A lower bound worked in full for MgPH₂, (3e, 4o)

The model geometry is Cs, with these bond lengths in Å: Mg–P 2.53; each P–H 1.44. Angles: H1–P–H2 92°, H1–P–Mg 89°. H is the Coulomb Hamiltonian of 3 electrons in the 4 natural orbitals of a ²A′ CASSCF/def2-SVP solution, with 13 inner orbitals (10 a′, 3 a″) kept full.

Orbitals (Cs labels; main atomic weights):
1 (a′): σ(Mg–P); P 3p 70%, Mg 3s 21%
2 (a′): σ*(Mg–P); Mg 3s 62%, Mg 3p 22%
3 (a′): σ*(Mg–P); Mg 3p 45%, P 3p 17%, non-valence 25%
4 (a″): Mg 3p

With E_pq = Σ_σ a†_pσ a_qσ, and leaving out the constant energy of the nuclei and inner orbitals, H = Σ h_pq E_pq + ½ Σ (pq|rs)(E_pq E_rs − δ_qr E_ps). The integrals below, rounded to whole millihartrees (mEh), define this finite model, whose lower bounds say nothing about the continuum. Those not related to them by permutation symmetry are zero.
h₁₁ = −856, h₂₂ = −616, h₃₃ = −469, h₄₄ = −538, h₁₂ = 29, h₁₃ = −1, h₂₃ = 51
(11|11) = 344, (22|22) = 283, (33|33) = 337, (44|44) = 303, (11|22) = 198, (11|33) = 332, (11|44) = 221, (22|33) = 209, (22|44) = 256, (33|44) = 230
(12|12) = 34, (13|13) = 77, (14|14) = 23, (23|23) = 25, (24|24) = 37, (34|34) = 14
(11|12) = −51, (11|13) = 28, (11|23) = −43, (12|13) = −28, (12|22) = 30, (12|23) = 23, (12|33) = −40, (12|44) = 27, (13|22) = −18, (13|23) = −21, (13|33) = 22, (13|44) = −44, (14|24) = 22, (14|34) = −14, (22|23) = 24, (23|33) = −39, (23|44) = 5, (24|34) = −8

Enclose its lowest doublet energy E by a trial state and a certificate short enough to check.

Energy bounds are rounded outwards (lower ones down, upper ones up), and floors on eigenvalues and the certificate's constant are rounded down. Gaps come from the printed energies.

The determinant Φ with occupations |2100⟩ has E₀ = 2h₁₁ + h₂₂ + (11|11) + 2(11|22) − (12|12) = −1622. These orthogonal functions have its spin:
E₃₁²Φ/2, with coupling to Φ (13|13) = 77, lies −2h₁₁ + 2h₃₃ − (11|11) + (33|33) − 2(11|22) + 2(22|33) + (12|12) − (23|23) = 798 above it
E₂₁E₃₂Φ, with squared norm 2 and coupling to Φ −h₁₃ − (11|13) + 2(12|23) − (13|22) = 37
E₂₁E₃₁Φ, with coupling to Φ (12|13) = −28
E₄₁E₄₂Φ, with coupling to Φ (14|24) = 22
E₄₁²Φ/2, with coupling to Φ (14|14) = 23
On Φ and these, H − E₀ has the lower triangle [0; 77, 798; 37, −26, 806; −28, 36, −59, 597; 22, 0, −8, 0, 412; 23, 14, 14, −8, −61, 708]. The coefficients 1, −0.1, −0.04, 0.05, −0.06, −0.03 give E ≤ −1622 − 12.7459/1.0202 ≤ −1634.49. Full CI, which is numerically exact, gives E ≤ −1635.975, so the correlation energy E₀ − E is 13.975 mEh.

On 3 electrons, H is a sum over pairs of K = (h + h′)/2 + v, where h and h′ act on the pair's two electrons and v is their repulsion. A doublet has on average 1.5 singlet and 1.5 triplet pairs. Each costs at least K's lowest eigenvalue for its spin (the D condition). The normalized pair 11 has 2×(−856)/2 + 344 = −512.0, and 12 has (−856 − 616)/2 + 198 ± 34. Here are K's blocks, as rounded lower triangles, each with a floor on its eigenvalues that was proved by exact elimination.
Singlet 11, 12, 13, 22, 23, 33, 44: [−512.0; −51.6, −504.0; 38.9, −45.5, −253.5; 34.0, 62.9, 32.5, −333.0; −39.6, 4.5, −46.5, 70.0, −308.5; 77.0, −29.7, 30.4, 25.0, −19.1, −132.0; 23.0, 31.1, −19.8, 37.0, −11.3, 14.0, −235.0] ≥ −589.6
Singlet 14, 24, 34: [−453.0; 63.5, −284.0; −58.5, 22.5, −259.5] ≥ −491.2
Triplet 12, 13, 23: [−572.0; 10.5, −407.5; 41.5, −4.5, −358.5] ≥ −580.6
Triplet 14, 24, 34: [−499.0; 19.5, −358.0; −30.5, 38.5, −287.5] ≥ −507.6
So E ≥ −1.5×589.6 − 1.5×580.6 = −1755.3, a gap of 854% of the correlation energy.

Holes give the Q condition. The full shell has the Fock elements F₁₁ = −856 + 344 + 2×198 − 34 + 2×332 − 77 + 2×221 − 23 = 856, F₂₂ = −616 + 283 + 2×198 − 34 + 2×209 − 25 + 2×256 − 37 = 897, F₃₃ = −469 + 337 + 2×332 − 77 + 2×209 − 25 + 2×230 − 14 = 1294, F₄₄ = −538 + 303 + 2×221 − 23 + 2×256 − 37 + 2×230 − 14 = 1105, F₁₂ = −19, F₁₃ = −84 and F₂₃ = −4, and the energy tr(h + F) = 1673. Its 5 holes have −F for h and the same repulsion, and form 4 singlet and 6 triplet pairs.
Singlet 11, 12, 13, 22, 23, 33, 44: [−84.0; −65.4, −206.3; 69.3, −70.0, −128.5; 34.0, 49.1, 32.5, −165.5; −39.6, 26.0, −56.3, 35.4, −313.8; 77.0, −29.7, 60.8, 25.0, −53.7, −310.0; 23.0, 31.1, −19.8, 37.0, −11.3, 14.0, −249.5] ≥ −377.0
Singlet 14, 24, 34: [−246.3; 53.8, −207.5; −37.0, −2.0, −355.8] ≥ −368.5
Triplet 12, 13, 23: [−274.3; −14.0, −282.5; 20.0, −14.3, −363.8] ≥ −369.6
Triplet 14, 24, 34: [−292.3; 9.8, −281.5; −9.0, 14.0, −383.8] ≥ −386.8
So E ≥ 1673 − 4×377.0 − 6×386.8 = −2155.8, a gap of 3720%.

Subtracting squares first does better. Let γ_pq = ⟨E_pq⟩ and Γ_pq,rs = Σ_στ ⟨a†_pσ a†_qτ a_sτ a_rσ⟩ = Γ_qp,sr = Γ_rs,pq in a real state, so that ⟨H⟩ = Σ h_pq γ_pq + ½ Σ (pr|qs) Γ_pq,rs. ‖B‖² is ⟨B†B⟩ summed over any spin components, P†_pq = a†_p↑a†_q↓ + a†_q↑a†_p↓ (one term if p = q), and σ_pq = a†_p σ a_q with Pauli's matrices.
s₁ = ‖P†₁₁ − 0.39P†₁₂ + 0.12P†₃₃ − 0.1P†₂₃‖² = 1.3386 − 1.1521γ₁₁ − 0.1621γ₂₂ − 0.0244γ₃₃ + 0.78γ₁₂ − 0.078γ₁₃ + 0.024γ₂₃ + 0.5Γ₁₁,₁₁ + 0.1521Γ₁₂,₁₂ + 0.1521Γ₁₂,₂₁ + 0.01Γ₂₃,₂₃ + 0.01Γ₂₃,₃₂ + 0.0072Γ₃₃,₃₃ − 0.78Γ₁₁,₁₂ − 0.2Γ₁₁,₂₃ + 0.12Γ₁₁,₃₃ + 0.078Γ₁₂,₂₃ + 0.078Γ₁₂,₃₂ − 0.0936Γ₁₂,₃₃ − 0.024Γ₂₃,₃₃
s₂ = ‖σ₁₃ − 0.51σ₁₁ − 0.1σ₃₁ − 0.08σ₂₂‖² = 0.8103γ₁₁ + 0.0192γ₂₂ + 3γ₃₃ − 3.06γ₁₃ − 0.7803Γ₁₁,₁₁ − 0.0816Γ₁₂,₁₂ − 0.1632Γ₁₂,₂₁ − 2.02Γ₁₃,₁₃ − 1.01Γ₁₃,₃₁ − 0.0192Γ₂₂,₂₂ + 2.754Γ₁₁,₁₃ + 0.6Γ₁₁,₃₃ + 0.288Γ₁₂,₂₃ + 0.144Γ₁₂,₃₂
s₃ = ‖P†₁₁ + 0.95P†₂₂ + 0.1P†₃₃ − 0.06P†₂₃‖² = 1.9197 − γ₁₁ − 0.9061γ₂₂ − 0.0136γ₃₃ + 0.126γ₂₃ + 0.5Γ₁₁,₁₁ + 0.45125Γ₂₂,₂₂ + 0.0036Γ₂₃,₂₃ + 0.0036Γ₂₃,₃₂ + 0.005Γ₃₃,₃₃ + 0.95Γ₁₁,₂₂ − 0.12Γ₁₁,₂₃ + 0.1Γ₁₁,₃₃ − 0.114Γ₂₂,₂₃ + 0.095Γ₂₂,₃₃ − 0.012Γ₂₃,₃₃
s₄ = ‖E₁₂ − 0.78E₁₃ + 0.17E₃₂ − 0.11E₃₁‖² = 0.0121γ₁₁ + 1.0289γ₂₂ + 0.6084γ₃₃ − 0.0374γ₁₂ − 1.56γ₂₃ + Γ₁₂,₂₁ + 0.6205Γ₁₃,₃₁ + 0.0289Γ₂₃,₃₂ − 0.22Γ₁₁,₂₃ + 0.1716Γ₁₁,₃₃ + 0.34Γ₁₂,₂₃ − 1.56Γ₁₂,₃₁ − 0.2652Γ₁₂,₃₃ − 0.0374Γ₁₃,₃₂
s₅ = ‖σ₄₄ − 0.38σ₃₃ + 0.28σ₂₃‖² = 0.6684γ₃₃ + 3γ₄₄ − 0.1568Γ₂₃,₂₃ − 0.0784Γ₂₃,₃₂ − 0.4332Γ₃₃,₃₃ + 0.76Γ₃₄,₃₄ + 1.52Γ₃₄,₄₃ − 3Γ₄₄,₄₄ + 0.6384Γ₂₃,₃₃ − 0.56Γ₂₄,₃₄ − 1.12Γ₂₄,₄₃
s₆ = ‖E₁₄ + 0.72E₂₄ + 0.1E₄₁ + 0.08E₄₂‖² = 0.01γ₁₁ + 0.0064γ₂₂ + 1.5184γ₄₄ + 0.016γ₁₂ + 1.01Γ₁₄,₄₁ + 0.5248Γ₂₄,₄₂ + 0.2Γ₁₁,₄₄ + 0.304Γ₁₂,₄₄ + 1.456Γ₁₄,₄₂ + 0.1152Γ₂₂,₄₄

In ⟨H⟩ − 185.9s₁ − 37.8s₂ − 34s₃ − 28s₄ − 10.9s₅ − 32s₆, these coefficients change:
constant: −1.3386×185.9 − 1.9197×34 ≥ −314.12
γ₁₁: −856 + 1.1521×185.9 − 0.8103×37.8 + 34 − 0.0121×28 − 0.01×32 ≈ −639.11
γ₂₂: −616 + 0.1621×185.9 − 0.0192×37.8 + 0.9061×34 − 1.0289×28 − 0.0064×32 ≈ −584.8
γ₃₃: −469 + 0.0244×185.9 − 3×37.8 + 0.0136×34 − 0.6084×28 − 0.6684×10.9 ≈ −601.72
γ₄₄: −538 − 3×10.9 − 1.5184×32 ≈ −619.29
γ₁₂: 58 − 0.78×185.9 + 0.0374×28 − 0.016×32 ≈ −86.47
γ₁₃: −2 + 0.078×185.9 + 3.06×37.8 ≈ 128.17
γ₂₃: 102 − 0.024×185.9 − 0.126×34 + 1.56×28 ≈ 136.93
Γ₁₁,₁₁: 172 − 0.5×185.9 + 0.7803×37.8 − 0.5×34 ≈ 91.55
Γ₁₂,₁₂: 198 − 0.1521×185.9 + 0.0816×37.8 ≈ 172.81
Γ₁₂,₂₁: 34 − 0.1521×185.9 + 0.1632×37.8 − 28 ≈ −16.11
Γ₁₃,₁₃: 332 + 2.02×37.8 ≈ 408.36
Γ₁₃,₃₁: 77 + 1.01×37.8 − 0.6205×28 ≈ 97.8
Γ₁₄,₄₁: 23 − 1.01×32 = −9.32
Γ₂₂,₂₂: 141.5 + 0.0192×37.8 − 0.45125×34 ≈ 126.88
Γ₂₃,₂₃: 209 − 0.01×185.9 − 0.0036×34 + 0.1568×10.9 ≈ 208.73
Γ₂₃,₃₂: 25 − 0.01×185.9 − 0.0036×34 − 0.0289×28 + 0.0784×10.9 ≈ 23.06
Γ₂₄,₄₂: 37 − 0.5248×32 ≈ 20.21
Γ₃₃,₃₃: 168.5 − 0.0072×185.9 − 0.005×34 + 0.4332×10.9 ≈ 171.71
Γ₃₄,₃₄: 230 − 0.76×10.9 ≈ 221.72
Γ₃₄,₄₃: 14 − 1.52×10.9 ≈ −2.57
Γ₄₄,₄₄: 151.5 + 3×10.9 = 184.2
Γ₁₁,₁₂: −102 + 0.78×185.9 ≈ 43
Γ₁₁,₁₃: 56 − 2.754×37.8 ≈ −48.1
Γ₁₁,₂₂: 34 − 0.95×34 = 1.7
Γ₁₁,₂₃: −56 + 0.2×185.9 + 0.12×34 + 0.22×28 = −8.58
Γ₁₁,₃₃: 77 − 0.12×185.9 − 0.6×37.8 − 0.1×34 − 0.1716×28 ≈ 23.81
Γ₁₁,₄₄: 23 − 0.2×32 = 16.6
Γ₁₂,₂₃: 46 − 0.078×185.9 − 0.288×37.8 − 0.34×28 ≈ 11.09
Γ₁₂,₃₁: −56 + 1.56×28 = −12.32
Γ₁₂,₃₂: −36 − 0.078×185.9 − 0.144×37.8 ≈ −55.94
Γ₁₂,₃₃: −42 + 0.0936×185.9 + 0.2652×28 ≈ −17.17
Γ₁₂,₄₄: 44 − 0.304×32 ≈ 34.27
Γ₁₃,₃₂: −42 + 0.0374×28 ≈ −40.95
Γ₁₄,₄₂: 44 − 1.456×32 ≈ −2.59
Γ₂₂,₂₃: 48 + 0.114×34 ≈ 51.88
Γ₂₂,₃₃: 25 − 0.095×34 = 21.77
Γ₂₂,₄₄: 37 − 0.1152×32 ≈ 33.31
Γ₂₃,₃₃: −78 + 0.024×185.9 + 0.012×34 − 0.6384×10.9 ≈ −80.09
Γ₂₄,₃₄: 10 + 0.56×10.9 ≈ 16.1
Γ₂₄,₄₃: −16 + 1.12×10.9 ≈ −3.79
Sharing each, unrounded, among its equal moments gives new integrals, and a new K.
Singlet 11, 12, 13, 22, 23, 33, 44: [−456.02; −0.16, −455.25; 11.30, −14.93, −114.26; 1.70, 11.86, 32.53, −331.03; −6.07, 9.62, −82.09, 85.10, −361.47; 23.81, −12.14, 76.43, 21.77, −8.22, −258.30; 16.60, 24.23, −19.80, 33.31, −11.31, 14.00, −250.89] ≥ −460.20
Singlet 14, 24, 34: [−417.52; 4.09, −325.84; −25.96, 40.39, −391.36] ≥ −439.74
Triplet 12, 13, 23: [−423.04; −2.61, −309.87; 1.48, −41.14, −407.60] ≥ −423.42
Triplet 14, 24, 34: [−398.88; 6.68, −366.25; 2.04, 44.18, −386.22] ≥ −421.83
So E ≥ −314.12 − 1.5×460.20 − 1.5×423.42 = −1639.55, a gap of 26%, and with the short trial state −1639.55 ≤ E ≤ −1634.49.

What each square buys, with the weights optimized afresh each time:
square | E ≥ with those up to it | E ≥ with all but it
s₁ | −1696.1 | −1708.7
s₂ | −1665.6 | −1672.3
s₃ | −1657.1 | −1657.4
s₄ | −1640.5 | −1656.3
s₅ | −1639.6 | −1640.0
s₆ | −1639.2 | −1639.6

A semidefinite program over all squares of aa, a†a† and a†a (DQG) certifies −1636.874 (a gap of 6.4%, in 0.05 s). Adding T1 and T2′, the sums of two squares of cubic operators whose three-electron terms cancel, gives −1635.976 (exact but for rounding).